A Bose mixture of 4 + 5 particles with masses 1 and 1

In the 3D continuum (ħ = 1), 4 bosons A of mass 1 and 5 bosons B of mass 1 attract through −g/r, with g = 1 for AA, 1 for BB and 2 for AB. Bound the lowest energy E at zero total momentum.

Final and intermediate bounds are rounded outwards (lower ones down, upper ones up). Gaps come from the printed bounds.

1. Sharing the kinetic energy. Give like pairs k = (pᵢ − pⱼ)/2, and unlike ones, with i in A, k = xpᵢ − ypⱼ, where x + y = 1. Each k is conjugate to its pair's separation, so if the kinetic energy is Σ ak², H is a sum of hydrogen atoms, each at least −g²/(4a). Let S and S′ be each species' sum of p², and ±Q its total momentum. Then Σ k² is (4S − Q²)/4 over AA, (5S′ − Q²)/4 over BB, and 5x²S + 4y²S′ + 2xyQ² over AB. Matching the kinetic energy fixes the three a. The best x below comes from a scan.
x = 1/2: (2/9)(4S − Q²)/4 + (2/9)(5S′ − Q²)/4 + (2/9)(5S/4 + S′ + Q²/2) = S/2 + S′/2,
so E ≥ −(6·1²/(2/9) + 10·1²/(2/9) + 20·2²/(2/9))/4 = −108.
x = 0.46: (12962/49729)(4S − Q²)/4 + (9394/49729)(5S′ − Q²)/4 + (11250/49729)(1.058S + 1.1664S′ + 0.4968Q²) = S/2 + S′/2,
so E ≥ −(6·1²/(12962/49729) + 10·1²/(9394/49729) + 20·2²/(11250/49729))/4 ≥ −107.4.

2. Local energy. For ψ > 0, E is at least the least Hψ/ψ (Barta). Take a product of e^(−cr) over pairs, with c = μg and μ the reduced mass. Every 1/r cancels, each pair leaves −c²/(2μ), and each angle leaves −w cos θ, with w the product of the corner's two c over its mass. Maximize each triangle's three angles together. With unit vectors eᵢ along the opposite sides, taken round the triangle, Σ wᵢ cos θᵢ = w₁w₂w₃(Σ 1/wᵢ² − |Σ eᵢ/wᵢ|²)/2. Drop the square, unless one 1/w outweighs the other two: then the maximum is on a line, the two larger w less the smallest. Here c = 1/2 for AA, 1/2 for BB and 1 for AB, and the pairs leave −6·(1/4) − 10·(1/4) − 20 = −24.
Four triangles AAA: w = 1/4, 1/4, 1/4 give at most 3·(1/4)/2 = 0.375
30 triangles AAB: w = 1/2, 1/2, 1 give at most ((1/2)/(1/2) + (1/2)/(1/2) + (1/2)·(1/2))/2 = 1.125
40 triangles ABB: w = 1, 1/2, 1/2 give at most ((1/2)/(1/2) + (1/2)/(1/2) + (1/2)·(1/2))/2 = 1.125
Ten triangles BBB: w = 1/4, 1/4, 1/4 give at most 3·(1/4)/2 = 0.375
So E ≥ −24 − 4·0.375 − 30·1.125 − 40·1.125 − 10·0.375 = −108.

3. Product states. Any state bounds E from above, by −V²/(4T) after the best dilation, where V is its attraction and T its kinetic energy less the centre of mass's. N particles of mass m add N(1/m − 1/9)⟨p²⟩/2 to T. Clouds from e^(−ar) and e^(−br) have ⟨1/r₁₂⟩ = ab(a² + 3ab + b²)/(a + b)³, which is 5a/8 at a = b. For e^(−ar²/2) and e^(−br²/2) it's 2√(ab/(π(a + b))). T is 16/9 of an A's ⟨p²⟩ plus 20/9 of a B's.
With A in e^(−r) and B in e^(−r), T = 16/9 + 20/9 = 4 and V = 6·5·1/8 + 10·5·1/8 + 40·5·1/8 = 35. So E ≤ −35²/(4·4) = −1225/16 ≤ −76.5.
With A in e^(−r²/2) and B in e^(−r²/2), T = 1.5·(16/9 + 20/9) = 6 and V = (2/√π)(6·√(1/2) + 10·√(1/2) + 40·√(1/2)) ≥ 44.681. So E ≤ −44.681²/(4·6) ≤ −83.1.

Result: −107.4 ≤ E ≤ −83.1. Relative to the trial state's total binding, 83.1, the gaps are 30.0% (shared kinetic energy at x = 1/2), 29.2% (shared kinetic energy at x = 0.46) and 30.0% (local energy). Alone, each species' energy is at least −N²(N − 1)mg²/16 (Hall–Post), or −3 − 25/4 in all, so mixing gains at least 73.8.

Second case. 4 bosons A of mass 1 and 5 bosons B of mass 1 attract through −g/r, with g = 3 for AA, 2 for BB and 1 for AB.

1. Sharing the kinetic energy.
x = 1/2: (2/9)(4S − Q²)/4 + (2/9)(5S′ − Q²)/4 + (2/9)(5S/4 + S′ + Q²/2) = S/2 + S′/2,
so E ≥ −(6·3²/(2/9) + 10·2²/(2/9) + 20·1²/(2/9))/4 = −513/4 ≥ −128.3.
x = 0.47: (5578/22201)(4S − Q²)/4 + (4386/22201)(5S′ − Q²)/4 + (5000/22201)(1.1045S + 1.1236S′ + 0.4982Q²) = S/2 + S′/2,
so E ≥ −(6·3²/(5578/22201) + 10·2²/(4386/22201) + 20·1²/(5000/22201))/4 ≥ −126.6.

2. Local energy. Here c = 3/2 for AA, 1 for BB and 1/2 for AB, and the pairs leave −6·(9/4) − 10 − 20·(1/4) = −57/2.
Four triangles AAA: w = 9/4, 9/4, 9/4 give at most 3·(9/4)/2 = 3.375
30 triangles AAB: w = 3/4, 3/4, 1/4 give at most 3/4 + 3/4 − 1/4 = 1.25
40 triangles ABB: w = 1/4, 1/2, 1/2 give at most 1/2 + 1/2 − 1/4 = 0.75
Ten triangles BBB: w = 1, 1, 1 give at most 3·1/2 = 1.5
So E ≥ −57/2 − 4·3.375 − 30·1.25 − 40·0.75 − 10·1.5 = −124.5.

3. Product states. T is 16/9 of an A's ⟨p²⟩ plus 20/9 of a B's.
With A in e^(−7r) and B in e^(−6r), T = (16/9)·49 + (20/9)·36 = 1504/9 and V = 18·5·7/8 + 20·5·6/8 + 20·7·6·(7² + 3·7·6 + 6²)/13³ ≥ 234.42. So E ≤ −234.42²/(4·(1504/9)) ≤ −82.2.
With A in e^(−7r²/2) and B in e^(−3r²), T = 1.5·((16/9)·7 + (20/9)·6) = 116/3 and V = (2/√π)(18·√(7/2) + 20·√3 + 20·√(42/13)) ≥ 117.65. So E ≤ −117.65²/(4·(116/3)) ≤ −89.4.

Result: −124.5 ≤ E ≤ −89.4. Relative to the trial state's total binding, 89.4, the gaps are 43.5% (shared kinetic energy at x = 1/2), 41.6% (shared kinetic energy at x = 0.47) and 39.3% (local energy). Alone, each species' energy is at least −N²(N − 1)mg²/16 (Hall–Post), or −27 − 25 in all, so mixing gains at least 37.4.

Third case. 4 bosons A of mass 1 and 5 bosons B of mass 1 attract through −g/r, with g = 1 for AA, 3 for BB and 1 for AB.

1. Sharing the kinetic energy.
x = 1/2: (2/9)(4S − Q²)/4 + (2/9)(5S′ − Q²)/4 + (2/9)(5S/4 + S′ + Q²/2) = S/2 + S′/2,
so E ≥ −(6·1²/(2/9) + 10·3²/(2/9) + 20·1²/(2/9))/4 = −130.5.
x = 0.6: (62/529)(4S − Q²)/4 + (154/529)(5S′ − Q²)/4 + (225/1058)(1.8S + 0.64S′ + 0.48Q²) = S/2 + S′/2,
so E ≥ −(6·1²/(62/529) + 10·3²/(154/529) + 20·1²/(225/1058))/4 ≥ −113.6.

2. Local energy. Here c = 1/2 for AA, 3/2 for BB and 1/2 for AB, and the pairs leave −6·(1/4) − 10·(9/4) − 20·(1/4) = −29.
Four triangles AAA: w = 1/4, 1/4, 1/4 give at most 3·(1/4)/2 = 0.375
30 triangles AAB: w = 1/4, 1/4, 1/4 give at most 3·(1/4)/2 = 0.375
40 triangles ABB: w = 1/4, 3/4, 3/4 give at most 3/4 + 3/4 − 1/4 = 1.25
Ten triangles BBB: w = 9/4, 9/4, 9/4 give at most 3·(9/4)/2 = 3.375
So E ≥ −29 − 4·0.375 − 30·0.375 − 40·1.25 − 10·3.375 = −125.5.

3. Product states. T is 16/9 of an A's ⟨p²⟩ plus 20/9 of a B's.
With A in e^(−5r) and B in e^(−7r), T = (16/9)·25 + (20/9)·49 = 460/3 and V = 6·5·5/8 + 30·5·7/8 + 20·5·7·(5² + 3·5·7 + 7²)/12³ ≥ 222.51. So E ≤ −222.51²/(4·(460/3)) ≤ −80.7.
With A in e^(−r²/2) and B in e^(−r²), T = 1.5·(16/9 + (20/9)·2) = 28/3 and V = (2/√π)(6·√(1/2) + 30·√1 + 20·√(2/3)) ≥ 57.065. So E ≤ −57.065²/(4·(28/3)) ≤ −87.2.

Result: −113.6 ≤ E ≤ −87.2. Relative to the trial state's total binding, 87.2, the gaps are 49.7% (shared kinetic energy at x = 1/2), 30.3% (shared kinetic energy at x = 0.6) and 43.9% (local energy). Alone, each species' energy is at least −N²(N − 1)mg²/16 (Hall–Post), or −3 − 225/4 in all, so mixing gains at least 27.9.